Two-mode Rabi model with a Kerr term: second level of a sector

A doublet (σz = ±1, σ₊ = σ₋† = |↑⟩⟨↓|) couples to untruncated oscillators a and b. In units of a's quantum,
H = a†a + b†b + 1.5σz + 0.05a†²a² + 0.6(ab + a†b†)(σ₊ + σ₋).
Enclose the second-lowest eigenvalue E among the states that H connects to |0,1,↓⟩ (no quanta in a, one in b).

Bounds are rounded outwards (lower ones down, upper ones up). Gaps and percentage errors come from the printed numbers.

abσ₊ annihilates |0,1,↓⟩, and a†b†σ₊ and a†b†σ₋ alternately generate |0,1,↓⟩, |1,2,↑⟩, |2,3,↓⟩, |3,4,↑⟩, |4,5,↓⟩, …. In this chain d(n) = ⟨n|H|n⟩ and β(n) = ⟨n−1|H|n⟩², counting sites from 0.
|2j,2j+1,↓⟩: d(2j) = 2j + (2j+1) − 1.5 + 0.05(2j)(2j−1) = 0.2j² + 3.9j − 0.5, β(2j) = 0.36(2j+1)(2j).
|2j+1,2j+2,↑⟩: d(2j+1) = (2j+1) + (2j+2) + 1.5 + 0.05(2j+1)(2j) = 0.2j² + 4.1j + 4.5, β(2j+1) = 0.36(2j+2)(2j+1).
Thus d = −0.5, 4.5, 3.6, 8.8, 8.1, 13.5, 13, 18.6, … and β = 0, 0.72, 2.16, 4.32, 7.2, 10.8, 15.12, 20.16, ….

For any weight q > 0, a link can lower the energy by at most qψ(n)² + (β/q)ψ(n−1)², by a completed square. So H ≥ diag R, with R(n) = d(n) − q(n) − β(n+1)/q(n+1) and q(0) = 0. For the tail, q(2j) = 0.9(2j+1) and q(2j+1) = 1.5(2j+2) give, for n ≥ 1,
R(2j) = 0.2j² + 3.9j − 0.5 − 0.9(2j+1) − 0.24(2j+1) = 0.2j² + 1.62j − 1.64,
R(2j+1) = 0.2j² + 4.1j + 4.5 − 1.5(2j+2) − 0.4(2j+2) = 0.2j² + 0.3j + 0.7.
Beyond site 7, R(n) ≥ R(9) = 5.1 ≥ x = 2.012, so there the pivots of H − x, eliminated inwards by p(n) = d(n) − x − β(n+1)/p(n+1), are at least q(n). From q(8) = 8.1, rounding down:
p(7): 16.588 − 25.92/8.1 → 13.388
p(6): 10.988 − 20.16/13.388 → 9.482
p(5): 11.488 − 15.12/9.482 → 9.893
p(4): 6.088 − 10.8/9.893 → 4.996
p(3): 6.788 − 7.2/4.996 → 5.346
p(2): 1.588 − 4.32/5.346 → 0.779
p(1): 2.488 − 2.16/0.779 → −0.285
p(0): −2.512 + 0.72/0.285 → 0.014
With one negative pivot, Sylvester's law of inertia allows at most one level below x, so E ≥ 2.012.

Cutting the chain after site 7 can only raise each level (Ritz). At x = 2.014, rounding up:
p(7): 16.586 → 16.586
p(6): 10.986 − 20.16/16.586 → 9.771
p(5): 11.486 − 15.12/9.771 → 9.939
p(4): 6.086 − 10.8/9.939 → 5
p(3): 6.786 − 7.2/5 → 5.346
p(2): 1.586 − 4.32/5.346 → 0.778
p(1): 2.486 − 2.16/0.778 → −0.29
p(0): −2.514 + 0.72/0.29 → −0.031
Two are negative, so E < 2.014.

Likewise, with more digits and enough sites to converge, for levels 1 to 3:
level | uncoupled | lower | upper
1 | −0.5 | −0.6572 | −0.6571
2 | 3.6 | 2.0131 | 2.0132
3 | 4.5 | 4.6733 | 4.6734
Levels 2 and 3 stay at least 2.66 apart.

Levels 1 to 3 have the mean spacing D ≈ 2.67. Each row is a separate certificate, whose pivots keep more digits than the worked ones.
last site kept | lower (pivots) | upper (chain cut there) | gap/D | time
1 | 0.18 (tail) | 4.65 | 1.7 | 3 ms
2 | 1.20 (tail) | 2.60 | 0.52 | 5 ms
4 | 2.009 | 2.039 | 0.011 | 4 ms
6 | 2.01294 | 2.01373 | 3.0e-4 | 4 ms
9 | 2.0131192 | 2.0131212 | 7.5e-7 | 5 ms
11 | 2.013120312 | 2.013120328 | 6.0e-9 | 5 ms
(tail): set by the least R further out.

The uncertified eigenvector's largest weights are 66% on |2,3,↓⟩, 19% on |1,2,↑⟩ and 10% on |3,4,↑⟩, with ⟨a†a⟩ ≈ 1.94, ⟨b†b⟩ ≈ 2.94 and ⟨σz⟩ ≈ −0.423. Second-order perturbation theory about site 2 gives 3.6 − 2.16/0.9 − 4.32/5.2 ≈ 0.369, which is too low by 62% of D.